Anticommutation bounds for the Kitaev–Heisenberg model on a 14-site fragment of the honeycomb lattice

With Pauli matrices X, Y, Z on 14 sites, H is the sum of
2XᵢXⱼ − YᵢYⱼ − ZᵢZⱼ on i–j = 2–4, 5–6, 7–9, 8–10, 11–12
−XᵢXⱼ + 2YᵢYⱼ − ZᵢZⱼ on i–j = 1–3, 4–5, 6–8, 9–10, 11–13
−XᵢXⱼ − YᵢYⱼ + 2ZᵢZⱼ on i–j = 3–4, 5–7, 10–11, 12–14
Bound its lowest eigenvalue E₀.

Bounds, including those on the stars' eigenvalues, are rounded outwards (lower ones down, upper ones up). Percentages come from the printed bounds.

The 42 terms alone give E₀ ≥ −14×2 − 28×1 = −56. If strings P anticommute in pairs, (Σ cP)² = Σ c². Split H into such groups, and add up their minima:
  2X₂X₄ − Z₄Z₅ − Y₃Y₄ ≥ −√6
  −Y₂Y₄ − X₃X₄ ≥ −√2
  2X₅X₆ + 2Y₄Y₅ + 2Z₅Z₇ ≥ −√12
  −Y₅Y₆ − Z₆Z₈ ≥ −√2
  −Z₅Z₆ − X₄X₅ − Y₅Y₇ ≥ −√3
  2X₇X₉ + 2Y₉Y₁₀ ≥ −√8
  −Y₇Y₉ − X₅X₇ ≥ −√2
  −Z₇Z₉ − X₉X₁₀ ≥ −√2
  2X₈X₁₀ + 2Y₆Y₈ ≥ −√8
  −Y₈Y₁₀ − Z₉Z₁₀ − X₁₀X₁₁ ≥ −√3
  −Z₈Z₁₀ − X₆X₈ ≥ −√2
  2X₁₁X₁₂ + 2Y₁₁Y₁₃ + 2Z₁₀Z₁₁ ≥ −√12
  −Y₁₁Y₁₂ + 2Z₁₂Z₁₄ ≥ −√5
  −Z₁₁Z₁₂ − X₁₁X₁₃ − Y₁₀Y₁₁ ≥ −√3
  2Y₁Y₃ + 2Z₃Z₄ ≥ −√8
  the 6 terms left, one by one, ≥ −6
So E₀ ≥ −√6 − 5×√2 − 6×1 − 2×√12 − 3×√3 − 3×√8 − √5 ≥ −38.367.

Halving some terms between two groups does better:
  2X₂X₄ + Y₄Y₅ + Z₃Z₄ ≥ −√6
  −Y₂Y₄ − 0.5Z₄Z₅ − 0.5X₃X₄ ≥ −√1.5
  −Z₂Z₄ + Y₄Y₅ − 0.5X₃X₄ ≥ −1.5
  2X₅X₆ + 2Y₆Y₈ ≥ −√8
  −0.5Y₅Y₆ − 0.5Z₄Z₅ − 0.5X₅X₇ ≥ −√0.75
  −0.5Y₅Y₆ − 0.5X₆X₈ ≥ −√0.5
  −Z₅Z₆ − X₄X₅ − Y₅Y₇ ≥ −√3
  2X₇X₉ + 2Z₅Z₇ ≥ −√8
  −0.5Y₇Y₉ − 0.5Z₉Z₁₀ ≥ −√0.5
  −0.5Y₇Y₉ − 0.5X₅X₇ ≥ −√0.5
  −Z₇Z₉ + Y₉Y₁₀ ≥ −√2
  X₈X₁₀ − Z₆Z₈ ≥ −√2
  X₈X₁₀ + Y₉Y₁₀ + Z₁₀Z₁₁ ≥ −√3
  −0.5Y₈Y₁₀ − 0.5X₆X₈ ≥ −√0.5
  −0.5Y₈Y₁₀ − 0.5Z₉Z₁₀ − 0.5X₁₀X₁₁ ≥ −√0.75
  −Z₈Z₁₀ − X₉X₁₀ − 0.5Y₁₀Y₁₁ ≥ −1.5
  X₁₁X₁₂ + 2Y₁₁Y₁₃ + Z₁₀Z₁₁ ≥ −√6
  X₁₁X₁₂ + 2Z₁₂Z₁₄ ≥ −√5
  −0.5Y₁₁Y₁₂ − Z₁₁Z₁₃ − 0.5X₁₀X₁₁ ≥ −√1.5
  −0.5Y₁₁Y₁₂ − X₁₂X₁₄ ≥ −√1.25
  −0.5Z₁₁Z₁₂ − X₁₁X₁₃ − 0.5Y₁₀Y₁₁ ≥ −√1.5
  −0.5Z₁₁Z₁₂ − Y₁₂Y₁₄ ≥ −√1.25
  −X₁X₃ − 0.5Y₃Y₄ ≥ −√1.25
  2Y₁Y₃ + Z₃Z₄ ≥ −√5
  −Z₁Z₃ − 0.5Y₃Y₄ ≥ −√1.25
So E₀ ≥ −2×√6 − 3×√1.5 − 2×1.5 − 2×√8 − 2×√0.75 − 4×√0.5 − 2×√3 − 2×√2 − 2×√5 − 4×√1.25 ≥ −37.028.

Or split H into stars, each with half of each of one site's bonds. Their lowest eigenvalues are at least −2 for {1,2,13,14}, −2.68 for {3,6,7,8,9,12} and −3.346 for {4,5,10,11}, so E₀ ≥ −37.464.

From above, take a stabilizer state with Y₂Y₄ = X₁X₃ = X₆X₈ = X₉X₁₀ = X₁₁X₁₃ = X₅X₇ = Y₅Y₇ = X₁₂X₁₄ = Y₁₂Y₁₄ = +1 and X₂X₄ = Y₁Y₃ = Y₆Y₈ = Y₉Y₁₀ = Y₁₁Y₁₃ = −1. Then Z₂Z₄ = −X₂X₄·Y₂Y₄ = +1, Z₁Z₃ = −X₁X₃·Y₁Y₃ = +1, Z₆Z₈ = −X₆X₈·Y₆Y₈ = +1, Z₉Z₁₀ = −X₉X₁₀·Y₉Y₁₀ = +1, Z₁₁Z₁₃ = −X₁₁X₁₃·Y₁₁Y₁₃ = +1, Z₅Z₇ = −X₅X₇·Y₅Y₇ = −1 and Z₁₂Z₁₄ = −X₁₂X₁₄·Y₁₂Y₁₄ = −1. The other 21 terms average 0, as each anticommutes with one of these (X₅X₆ with Y₆Y₈, Y₅Y₆ with X₆X₈, Z₅Z₆ with X₆X₈, X₇X₉ with Y₉Y₁₀, Y₇Y₉ with X₉X₁₀, Z₇Z₉ with X₉X₁₀, X₈X₁₀ with Y₆Y₈, Y₈Y₁₀ with X₆X₈, …). So E₀ ≤ −7×2 − 14×1 = −28.

A Lanczos vector on 16,384 states certifies E₀ ≤ −32.43693. Relative to that upper bound, the groups are 14% off, the stars 15% and the stabilizer state 14%. A moment bound minimizes ⟨H⟩ requiring only ⟨O†O⟩ ≥ 0, for O in the span of 1 and:
  the 42 single Paulis (273 moments after symmetry): E₀ ≥ −54.063, 67% off
  the 42 terms, knowing only which anticommute (Lovász): E₀ ≥ −36.832, 14% off
  the terms, with their true products (753 moments, 0.3 s): E₀ ≥ −35.884, 11% off
  + all strings on a site or bond (1806 moments, 2 s): E₀ ≥ −33.464, 3.2% off

Uncertified means of each type of term:
term | Lovász | last relaxation | a ground state
XX on 2–4, 5–6, 7–9, … | −0.649 | −0.595 | −0.674
YY on 2–4, 5–6, 7–9, … | 0.649 | 0.582 | 0.724
ZZ on 2–4, 5–6, 7–9, … | 0.649 | 0.561 | 0.657
XX on 1–3, 4–5, 6–8, … | 0.710 | 0.630 | 0.499
YY on 1–3, 4–5, 6–8, … | −0.710 | −0.677 | −0.622
ZZ on 1–3, 4–5, 6–8, … | 0.710 | 0.610 | 0.481
XX on 3–4, 5–7, 10–11, … | 0.603 | 0.539 | 0.452
YY on 3–4, 5–7, 10–11, … | 0.603 | 0.524 | 0.497
ZZ on 3–4, 5–7, 10–11, … | −0.603 | −0.572 | −0.485